How much charge puts SiH¹⁴⁺'s 2pπ level at −28.125?

An electron in ℝ³ has H = −½Δ − λ(14/r_A + 1/r_B) in atomic units, with A and B fixed 0.2 apart. 2pπ is the lowest level with axial angular momentum 1. We enclose the coupling λ at which its energy is −28.125.

Bounds are rounded outwards (lower ones down, upper ones up), and the denominator ⟨P·WP⟩ is rounded down. Gaps come from the printed bounds.

Put ξ = (r_A+r_B)/0.2, η = (r_B−r_A)/0.2 and ψ = (x+iy)e^(−0.75ξ)P(ξ,η), with AB along z. Times 2r_Ar_B, the equation becomes LP = λWP, with W = 3ξ + 2.6η ≥ 0.4 and
LP = −(ξ²−1)(P_ξξ − 1.5P_ξ) − 4ξ(P_ξ − 0.75P) − (1−η²)(P_ηη − 0.5625P) + 4ηP_η.
L is symmetric for the weight [(ξ²−1)(1−η²)]e^(−1.5ξ), under which ξ and η are independent, with ⟨ξ⟩ = 13/5, ⟨ξ²⟩ = 119/15, ⟨η²⟩ = 1/5, ⟨η⁴⟩ = 3/35, ⟨η⁶⟩ = 1/21, ⟨η⁸⟩ = 1/33 and ⟨η¹⁰⟩ = 3/143.

λ is the lowest eigenvalue of this problem, and Temple's bound needs a floor ρ under the second. The values of 1/λ are the eigenvalues of the attraction relative to −½Δ + 28.125. For one charge Z they are (2/15)Z times 1/2 (once), 1/3, 1/4, …, from hydrogen's levels at m = 1. By Weyl's inequality, the sum's second is at most A's second plus B's first. So 1/λ₂ ≤ (28/15)(1/3) + (2/15)(1/2), and ρ = 45/31 will do. Adding the two top ones already gives λ ≥ 1.

L acts as
L(1) = 0.5625 + 3ξ − 0.5625η²,
L(η) = 4.5625η + 3ξη − 0.5625η³,
L(η²) = −2 + 10.5625η² + 3ξη² − 0.5625η⁴,
L(η³) = −6η + 18.5625η³ + 3ξη³ − 0.5625η⁵,
so P = 21 + 14η + 5η² + η³ has LP = 1.8125 + 63ξ + 57.875η + 42ξη + 41η² + 15ξη² + 10.6875η³ + 3ξη³ − 2.8125η⁴ − 0.5625η⁵ and WP = 63ξ + 54.6η + 42ξη + 36.4η² + 15ξη² + 13η³ + 3ξη³ + 2.6η⁴.
Then ⟨P·LP⟩/⟨P·WP⟩ ≈ 4512.833/4456.523, the mean, is between 1.01263 and 1.01264, so λ ≤ 1.01264. The residual f = LP − 1.01WP is
1.8125 − 0.63ξ + 2.729η − 0.42ξη + 4.236η² − 0.15ξη² − 2.4425η³ − 0.03ξη³ − 5.4385η⁴ − 0.5625η⁵.
Averaged over η, f² is about 5.481 − 3.170ξ + 0.4741ξ², and its exact coefficients give ⟨f²⟩ ≤ 1.01. The variance is at most ⟨f²/W⟩/⟨P·WP⟩, and W ≥ 0.4 puts that under 1.01/(0.4×4456.523) ≤ 0.000567. Temple's bound, mean − variance/(ρ − mean), is λ ≥ 1.01263 − 0.000567/(45/31 − 1.01264) ≥ 1.0113.

Goerisch's device recovers what W ≥ 0.4 wastes: for any polynomial w, ⟨f²/W⟩ ≤ 2⟨fw⟩ − ⟨Ww²⟩ + ⟨(f−Ww)²⟩/0.4. From 2.53 at w = 0, the best w of degrees (0,1) in ξ and η gives 2.40 (λ ≥ 1.01140), (1,2) gives 0.957 (λ ≥ 1.01214), (1,4) gives 0.549 (λ ≥ 1.01234), (2,6) gives 0.265 (λ ≥ 1.01249) and (4,8) gives 0.171 (λ ≥ 1.01254).

At w = 0, dropping any term but the 21 from 21 + 14η + 5η² + η³ leaves only λ ≤ 1.06 without 14η, [0.83, 1.02] without 5η² and [1.0044, 1.0128] without η³.

Lehmann's method maximizes Temple's bound over all P of given degrees in ξ and η, still with ρ = 45/31. The small w has the same degrees as P, and the large w, which the gap refers to, one more in ξ and two more in η. Each row raises whichever degree turns out to help more.
degrees | λ ≥ (small w) | λ ≥ (large w) | λ ≤ | gap/λ | time
(0,0) | none | 0.912 | 1.058 | 14% | 2 ms
(0,1) | 0.931 | 1.004 | 1.016 | 1.2% | 3 ms
(0,2) | 1.00738 | 1.01192 | 1.01270 | 0.077% | 4 ms
(0,3) | 1.01156 | 1.01239 | 1.01264 | 0.025% | 6 ms
(1,3) | 1.012390 | 1.012542 | 1.012600 | 0.0057% | 20 ms
(2,3) | 1.012514 | 1.012576 | 1.012598 | 0.0022% | 40 ms
(3,3) | 1.012543 | 1.012585 | 1.012597 | 0.0012% | 60 ms
(3,4) | 1.0125848 | 1.0125921 | 1.0125962 | 0.00040% | 0.1 s
(4,4) | 1.0125922 | 1.0125947 | 1.0125961 | 0.00014% | 0.2 s

By scaling, charges 14 and 1 at the distance 0.2λ have the energy (−28.125)/λ². By the virial theorem, distance times energy falls as they part, so SiH¹⁴⁺ at 0.2 has 2pπ above (−28.125)/1.012594 ≥ −27.78.